A two-dimensional donor in a disc with a magnetic field and a flux line: Temple and Lehmann bounds

In effective atomic units, H = ½(−i∇ + A)² − 1/r acts in the 2D continuum region r < 0.25, with ψ = 0 at r = 0.25. The vector potential A_φ = 32r + (1/3)/r describes a uniform field B = 64 and a line of 1/3 flux quanta at the centre. States go as e^(imφ). The wave function is regular at r = 0. Enclose E, the second level with m = 0. Levels are counted within that sector.

Bounds, including intermediate ones, are rounded outwards (lower ones down, upper ones up). Gaps and percentages come from the printed numbers.

If E < ρ ≤ E₃, the third level, then (H − E)(H − ρ) ≥ 0. That gives Temple's E ≥ ⟨H⟩ − variance/(ρ − ⟨H⟩) whenever ⟨H⟩ < ρ. Here ½(m/r + A_φ)² = (1/18)/r² + 32/3 + 512r², so the kinetic energy has angular momentum 1/3. The terms 32/3 + 512r² are at least 32/3. Removing the wall at r = 0.25 lowers every level, to the Coulomb level n = 1/3 + 5/2 = 17/6, so E₃ ≥ −1²/(2·(17/6)²) + 32/3 ≥ 10.60. A share 0.033 of the kinetic energy holds −1/r above its level n = 5/6, −0.72/0.033. The other 0.967 sees the empty cavity, whose third level exceeds 672.7, so E₃ ≥ 0.967·672.7 − 0.72/0.033 + 32/3 ≥ 639.3. The tangent 1/r ≤ (7/288)/r² + 72/7 turns the empty cavity's Bessel order 1/3 into 1/4. That function's third positive zero exceeds 9.042, so E₃ ≥ 9.042²/0.125 − 72/7 + 32/3 ≥ 654.4. Rounding down, take ρ = 654.

Put r = 0.25x and write the radial function as r^(1/3) f(x). On 0 < x < 1,
  Hf = [−24x f″ − 40f′ − (12 − 32x − 96x³)f]/(3x).
The measure is x^(5/3) dx, and f needs f(1) = 0. The first four basis functions are
  f₁ = 1 − x,  Hf₁ = (28/3)/x + 44/3 − (32/3)x + 32x² − 32x³
  f₂ = x − x²,  Hf₂ = −(40/3)/x + 116/3 + (44/3)x − (32/3)x² + 32x³ − 32x⁴
  f₃ = x² − x³,  Hf₃ = −128/3 + 84x + (44/3)x² − (32/3)x³ + 32x⁴ − 32x⁵
  f₄ = x³ − x⁴,  Hf₄ = −88x + (436/3)x² + (44/3)x³ − (32/3)x⁴ + 32x⁵ − 32x⁶
i, j | ⟨fᵢ, fⱼ⟩ | ⟨fᵢ, Hfⱼ⟩ | ⟨Hfᵢ, Hfⱼ⟩
1, 1 | 27/616 | 21858/6545 | 1743286814/5870865
1, 2 | 27/1309 | 490533/301070 | 27269192/182091
2, 2 | 27/2380 | 2569197/1956955 | ≈323.713127
1, 3 | 27/2380 | 1882992/1956955 | ≈150.278749
2, 3 | 27/3910 | 54603429/56751695 | ≈290.020446
3, 3 | 27/5980 | 4169307/5159245 | ≈336.167772
1, 4 | 27/3910 | 465897/737035 | ≈141.882883
2, 4 | 27/5980 | 3701073/5159245 | ≈277.447816
3, 4 | 27/8671 | 3408627/5159245 | ≈354.946848
4, 4 | 27/12064 | 3331554/5766215 | ≈399.627564

The 2×2 secular equation ε² − 393.030ε + 24094.5 ≈ 0 has roots 76.001 and 317.03 (rounded up), so E ≤ 317.03. Lehmann's vector, which maximizes the Temple bound, is near
  f = 4f₁ − 9f₂ = 4 − 13x + 9x²,
  Hf = (472/3)/x − 868/3 − (524/3)x + 224x² − 416x³ + 288x⁴,
with ⟨H⟩ ≈ 314 and variance 50640. Subtracting 50640/340 ≈ 149 gives E ≥ 165.
The 3×3 secular equation ε³ − 1175.856ε² + 331221.1ε − 1.869390e7 ≈ 0 has roots 75.261, 316.98 and 783.62 (rounded up), so E ≤ 316.98. Lehmann's vector is near
  f = 3f₁ − 5f₂ − 3f₃ = 3 − 8x + 2x² + 3x³,
  Hf = (284/3)/x − 64/3 − (1072/3)x + (316/3)x² − 224x³ + 64x⁴ + 96x⁵,
with ⟨H⟩ ≈ 318.9 and variance 46910. Subtracting 46910/335.1 ≈ 140.0 gives E ≥ 178.
The 4×4 secular equation ε⁴ − 2718.960ε³ + 2.121594e6 ε² − 5.096991e8 ε + 2.746729e10 ≈ 0 has roots 75.249, 298.62, 782.05 and 1563.1 (rounded up), so E ≤ 298.62. Lehmann's vector is near
  f = 5f₁ + 5f₂ − 49f₃ + 33f₄ = 5 − 54x² + 82x³ − 33x⁴,
  Hf = −20/x + 7072/3 − 7000x + 4184x² + (3020/3)x³ − 2080x⁴ + 2624x⁵ − 1056x⁶,
with ⟨H⟩ ≈ 299.09 and variance 641.5. Subtracting 641.5/354.9 ≈ 1.81 gives E ≥ 297.28.

More polynomials close the gap, which is given relative to Δ = E₃ − E ≈ 380:
functions | Ritz upper | Temple with Ritz's vector | Lehmann lower | gap/Δ | seconds
2 | 318 | 165 | 165 | 0.40 | 0.004
3 | 317 | 168 | 179 | 0.36 | 0.004
4 | 298.7 | 294.6 | 297.4 | 0.0034 | 0.004
5 | 298.7 | 294.4 | 297.4 | 0.0034 | 0.006
7 | 298.4462 | 298.4206 | 298.4390 | 1.9e-5 | 0.01
9 | 298.445740 | 298.445690 | 298.445726 | 3.7e-8 | 0.01

The lower bound that each floor gives, with four functions (the last is min Hψ/ψ for a polynomial with two nodes):
floor | ρ | Lehmann
free atom | 10.6 | no bound
shared kinetic energy | 639.3 | 297.35
inverse-square tangent | 654.4 | 297.42
local energy | 678 | 297.52
At ρ = 654, raising the lower bound from 297.4 to 298.445726 closes 80% of the 4-function gap.

Local-energy bounds on the lowest level at five values of m:
m | lower | upper
1 | 192.60 | 192.61
0 | 75.24 | 75.25
−1 | 69.95 | 69.96
−2 | 129.06 | 129.07
−3 | 207.57 | 207.58
So E lies above the lowest levels of m = 1, 0, −1, −2 and −3.